Which solvable potential comes closest to a potential that changes its power?

In the continuum in three dimensions, H = −∇² + V(r) (ħ = 1, mass ½), with V(r) = 30r√(1 + r). With n radial nodes, bound the levels (n = 0, ℓ = 0), (n = 0, ℓ = 1), (n = 0, ℓ = 2) and (n = 1, ℓ = 1) by pointwise comparison with solvable potentials. Errors, in brackets, are relative to the kinetic energy.

Bounds are rounded outwards (lower ones down, upper ones up). Errors and the gap come from the printed numbers.

Let U be V plus the centrifugal term. If U − W ≥ c everywhere, min–max puts each level above c plus W's level, and U − W ≤ c puts it below. Each c is proved in interval arithmetic, for rounded parameters. Only some of the forms tried are listed. On each side the last is the best, leaving aside any that barely improves on a simpler one. Errors are measured from the middle of the node count's interval.

For n = 0, ℓ = 0, U = 30r√(1 + r), and a validated node count gives 26.052 < E < 26.053, with a kinetic energy near 9.62.
- The Coulomb form, W = s(s − 1)/r² − b/r, has the level −b²/(2n + 2s)². With s = 1 and b = 5.42: W = −5.42/r and U − W ≥ 27.64, tightest at r ≈ 0.37. Adding −(5.42/2)² ≈ −7.344 gives E ≥ 20.29 (60%).
- The Pöschl–Teller form, W = α²s(s − 1)/sinh²(αr) − α²b(b + 1) sech²(αr), has the level −α²(b − s − 2n)² if b > s + 2n. With α = 1.1, s = 0.96 and b = 6.16: W = −0.046464/sinh²(1.1r) − 53.367776 sech²(1.1r) and U − W ≥ 58.364, tightest at r ≈ 0.18 and 0.62. Adding −(1.1·5.2)² ≈ −32.718 gives E ≥ 25.64 (4.3%).
- From below, the search found no gain from moving s away from 1 in the Coulomb form.
- The oscillator form, W = s(s − 1)/r² + b²r², has the level b(4n + 2s + 1). With s = 1 and b = 6.7: W = 44.89r² and U − W ≤ 7.18, tightest at r ≈ 0.47. Adding 6.7·3 ≈ 20.100 gives E ≤ 27.28 (13%).
- From above, the search found no gain from moving s away from 1 in the oscillator form.
The gap is 17%. This is how far the two best curves lie from U:
r | 0.12 | 0.24 | 0.42 | 0.65 | 0.9
probability inside r | 2% | 15% | 49% | 85% | 98%
Pöschl–Teller, below | 0.55 | 0.12 | 0.27 | 0.02 | 1.64
oscillator, above | 4.02 | 1.75 | 0.08 | 1.10 | 6.32

For n = 0, ℓ = 1, U = 30r√(1 + r) + 2/r², and a validated node count gives 38.780 < E < 38.781, with a kinetic energy near 14.6.
- Coulomb, with s = 2 and b = 14.2: W = 2/r² − 14.2/r and U − W ≥ 46.33, tightest at r ≈ 0.56. Adding −(14.2/4)² ≈ −12.60 gives E ≥ 33.7 (35%).
- Pöschl–Teller, with α = 0.7, s = 1.92 and b = 13.2: W = 0.865536/sinh²(0.7r) − 91.8456 sech²(0.7r) and U − W ≥ 100.932, tightest at r ≈ 0.37. Adding −(0.7·11.28)² ≈ −62.347 gives E ≥ 38.58 (1.4%).
- Oscillator, with s = 2 and b = 5.99: W = 2/r² + 35.8801r² and U − W ≤ 9.9, tightest at r ≈ 0.64. Adding 5.99·5 ≈ 29.95 gives E ≤ 39.9 (7.7%).
- The trigonometric Rosen–Morse form, W = s(s − 1)α²/sin²(αr) − bα cot(αr), has the level −b²/(2n + 2s)² + α²(n + s)² inside a wall at π/α. With α = 1.8, s = 2.59 and b = 14.2: W = 13.342644/sin²(1.8r) − 25.56 cot(1.8r) and U − W ≤ 25.179, tightest at r ≈ 0.37 and 0.84. Adding 4.662² − (14.2/5.18)² ≈ 14.219 gives E ≤ 39.40 (4.2%).

For n = 0, ℓ = 2, U = 30r√(1 + r) + 6/r², and a validated node count gives 50.375 < E < 50.376, with a kinetic energy near 19.1.
- Coulomb, with s = 3 and b = 25.1: W = 6/r² − 25.1/r and U − W ≥ 63.18, tightest at r ≈ 0.72. Adding −(25.1/6)² ≈ −17.50 gives E ≥ 45.6 (25%).
- Pöschl–Teller, with α = 0.56, s = 2.9 and b = 19.3: W = 1.727936/sinh²(0.56r) − 122.865344 sech²(0.56r) and U − W ≥ 134.611, tightest at r ≈ 0.49 and 0.99. Adding −(0.56·16.4)² ≈ −84.346 gives E ≥ 50.26 (0.60%).
- Oscillator, with s = 3 and b = 5.56: W = 6/r² + 30.9136r² and U − W ≤ 12.416, tightest at r ≈ 0.79. Adding 5.56·7 ≈ 38.920 gives E ≤ 51.34 (5.0%).
- Trigonometric Rosen–Morse, with α = 1.5, s = 3.69 and b = 21.1: W = 22.333725/sin²(1.5r) − 31.65 cot(1.5r) and U − W ≤ 28.281, tightest at r ≈ 0.49 and 0.93. Adding 5.535² − (21.1/7.38)² ≈ 22.462 gives E ≤ 50.75 (2.0%).

For n = 1, ℓ = 1, U = 30r√(1 + r) + 2/r², and a validated node count gives 59.778 < E < 59.779, with a kinetic energy near 23.0.
- Coulomb, with s = 2 and b = 25: W = 2/r² − 25/r and U − W ≥ 63.04, tightest at r ≈ 0.72. Adding −(25/6)² ≈ −17.36 gives E ≥ 45.6 (62%).
- Pöschl–Teller, with α = 0.56, s = 1.91 and b = 19.7: W = 0.54506816/sinh²(0.56r) − 127.882944 sech²(0.56r) and U − W ≥ 137.609, tightest at r ≈ 0.34 and 1.1. Adding −(0.56·15.79)² ≈ −78.188 gives E ≥ 59.42 (1.6%).
- Oscillator, with s = 2 and b = 5.3: W = 2/r² + 28.09r² and U − W ≤ 14.47, tightest at r ≈ 0.91. Adding 5.3·9 ≈ 47.70 gives E ≤ 62.2 (11%).
- Trigonometric Rosen–Morse, with α = 1.5, s = 2.83 and b = 20.5: W = 11.652525/sin²(1.5r) − 30.75 cot(1.5r) and U − W ≤ 35.39, tightest at r ≈ 0.36 and 1.2. Adding 5.745² − (20.5/7.66)² ≈ 25.84 gives E ≤ 61.3 (6.6%).

By these comparisons, the step from (n = 0, ℓ = 2) up to (n = 1, ℓ = 1) is between 8.6 and 11.1, which proves their order.